Local energies for hard-core bosons on two fused pentagons

The bonds ⟨ij⟩ are 1–2, 1–5, 1–8, 2–3, 3–4, 4–5, 5–6, 6–7, 7–8. N bosons, at most one to a site, have H = Σ [V nᵢnⱼ − t(bᵢ†bⱼ + bⱼ†bᵢ)]. Enclose the lowest eigenvalue E₀ for
  (a) N = 6; t = 2; V = −1
  (b) N = 6; t = 1; V = −2

Bounds are rounded outwards (lower ones down, upper ones up). Percentages come from the rounded numbers as printed.

(a) No off-diagonal element is positive, so by Perron–Frobenius some ground state is nonnegative and has every symmetry. Up to the site permutations (1 5)(2 4)(6 8) and (2 8)(3 7)(4 6), the amplitudes (with their weights) are ψ₁ on 11111100 (4), ψ₂ on 11111010 (2), ψ₃ on 11110110 (4), ψ₄ on 11110101 (4), ψ₅ on 11110011 (4), ψ₆ on 11101110 (2), ψ₇ on 11101101 (4), ψ₈ on 11101011 (2), ψ₉ on 11011101 (1), ψ₁₀ on 01110111 (1). The weight w counts the configurations that share an amplitude. H is symmetric for the squared norm Σ wψ², and ⟨H⟩ = Σ wψ(Hψ)/Σ wψ². On the amplitudes, H acts as
  (Hψ)₁ = −6ψ₁ − 2ψ₂ − 2ψ₄
  (Hψ)₂ = −4ψ₁ − 5ψ₂ − 4ψ₃
  (Hψ)₃ = −2ψ₂ − 4ψ₃ − 2ψ₄ − 2ψ₅ − 2ψ₆ − 2ψ₁₀
  (Hψ)₄ = −2ψ₁ − 2ψ₃ − 6ψ₄ − 2ψ₅ − 2ψ₇
  (Hψ)₅ = −2ψ₃ − 2ψ₄ − 5ψ₅ − 2ψ₈
  (Hψ)₆ = −4ψ₃ − 5ψ₆ − 4ψ₇
  (Hψ)₇ = −2ψ₄ − 2ψ₆ − 5ψ₇ − 2ψ₈ − 2ψ₉
  (Hψ)₈ = −4ψ₅ − 4ψ₇ − 5ψ₈
  (Hψ)₉ = −8ψ₇ − 5ψ₉
  (Hψ)₁₀ = −8ψ₃ − 4ψ₁₀
The row sums are −10, −13, −14, −14, −11, −13, −13, −13, −13, −12, so E₀ ≥ −14 (Gershgorin).

For any positive ψ, the lowest level is a weighted average of the entry-by-entry ratios Hψ/ψ, as the overlap of ψ with that nonnegative ground state shows. So the least ratio is a lower bound (Barta), while ⟨H⟩ is an upper bound. ψ = (2, 3, 4, 4, 3, 4, 4, 4, 4, 4) gives Hψ = (−26, −39, −52, −50, −39, −52, −52, −48, −52, −48), with ratios −13, −13, −13, −12.5, −13, −13, −13, −12, −13, −12. The least gives E₀ ≥ −13, and ⟨H⟩ = (−208 − 234 − 832 − 800 − 468 − 416 − 832 − 384 − 208 − 192)/(16 + 18 + 64 + 64 + 36 + 32 + 64 + 32 + 16 + 16) = −2287/179 ≤ −12.7765.

ψ = (9, 14, 18, 17, 13, 19, 18, 16, 19, 17) gives Hψ = (−116, −178, −232, −218, −167, −239, −232, −204, −239, −212), with ratios of about −12.89, −12.71, −12.89, −12.82, −12.85, −12.58, −12.89, −12.75, −12.58, −12.47. The least gives E₀ ≥ −116/9 ≥ −12.8889, and ⟨H⟩ = (−4176 − 4984 − 16704 − 14824 − 8684 − 9082 − 16704 − 6528 − 4541 − 3604)/(324 + 392 + 1296 + 1156 + 676 + 722 + 1296 + 512 + 361 + 289) ≤ −12.7891.

Hence −12.8889 ≤ E₀ ≤ −12.7891, a gap of 1.5% of the trial energy's depth below the best unsymmetrized configuration (at −6). Numerically (uncertified) E₀ ≈ −12.7907, so the lower bound has 98% of the slack.

(b) Now
  (Hψ)₁ = −12ψ₁ − ψ₂ − ψ₄
  (Hψ)₂ = −2ψ₁ − 10ψ₂ − 2ψ₃
  (Hψ)₃ = −ψ₂ − 8ψ₃ − ψ₄ − ψ₅ − ψ₆ − ψ₁₀
  (Hψ)₄ = −ψ₁ − ψ₃ − 9ψ₄ − ψ₅ − ψ₇
  (Hψ)₅ = −ψ₃ − ψ₄ − 10ψ₅ − ψ₈
  (Hψ)₆ = −2ψ₃ − 10ψ₆ − 2ψ₇
  (Hψ)₇ = −ψ₄ − ψ₆ − 10ψ₇ − ψ₈ − ψ₉
  (Hψ)₈ = −2ψ₅ − 2ψ₇ − 10ψ₈
  (Hψ)₉ = −4ψ₇ − 10ψ₉
  (Hψ)₁₀ = −4ψ₃ − 8ψ₁₀
The row sums are −14, −14, −13, −13, −13, −14, −14, −14, −14, −12, so E₀ ≥ −14.

ψ = (16, 15, 11, 12, 11, 16, 18, 16, 20, 8) gives Hψ = (−219, −204, −150, −164, −149, −218, −244, −218, −272, −108), with ratios of about −13.69, −13.6, −13.64, −13.67, −13.55, −13.625, −13.56, −13.625, −13.6, −13.5. The least gives E₀ ≥ −219/16 = −13.6875, and ⟨H⟩ = (−14016 − 6120 − 6600 − 7872 − 6556 − 6976 − 17568 − 6976 − 5440 − 864)/(1024 + 450 + 484 + 576 + 484 + 512 + 1296 + 512 + 400 + 64) ≤ −13.6139.

ψ = (77, 70, 50, 55, 48, 70, 77, 69, 85, 36) gives Hψ = (−1049, −954, −679, −747, −654, −954, −1049, −940, −1158, −488), with ratios of about −13.62, −13.63, −13.58, −13.58, −13.625, −13.63, −13.62, −13.62, −13.62, −13.56. The least gives E₀ ≥ −477/35 ≥ −13.6286, and ⟨H⟩ = (−323092 − 133560 − 135800 − 164340 − 125568 − 133560 − 323092 − 129720 − 98430 − 17568)/(23716 + 9800 + 10000 + 12100 + 9216 + 9800 + 23716 + 9522 + 7225 + 1296) ≤ −13.6155.

Hence −13.6286 ≤ E₀ ≤ −13.6155, a gap of 0.81% of the trial energy's depth below the best unsymmetrized configuration (at −12). Numerically E₀ ≈ −13.6157, so the lower bound has 98% of the slack.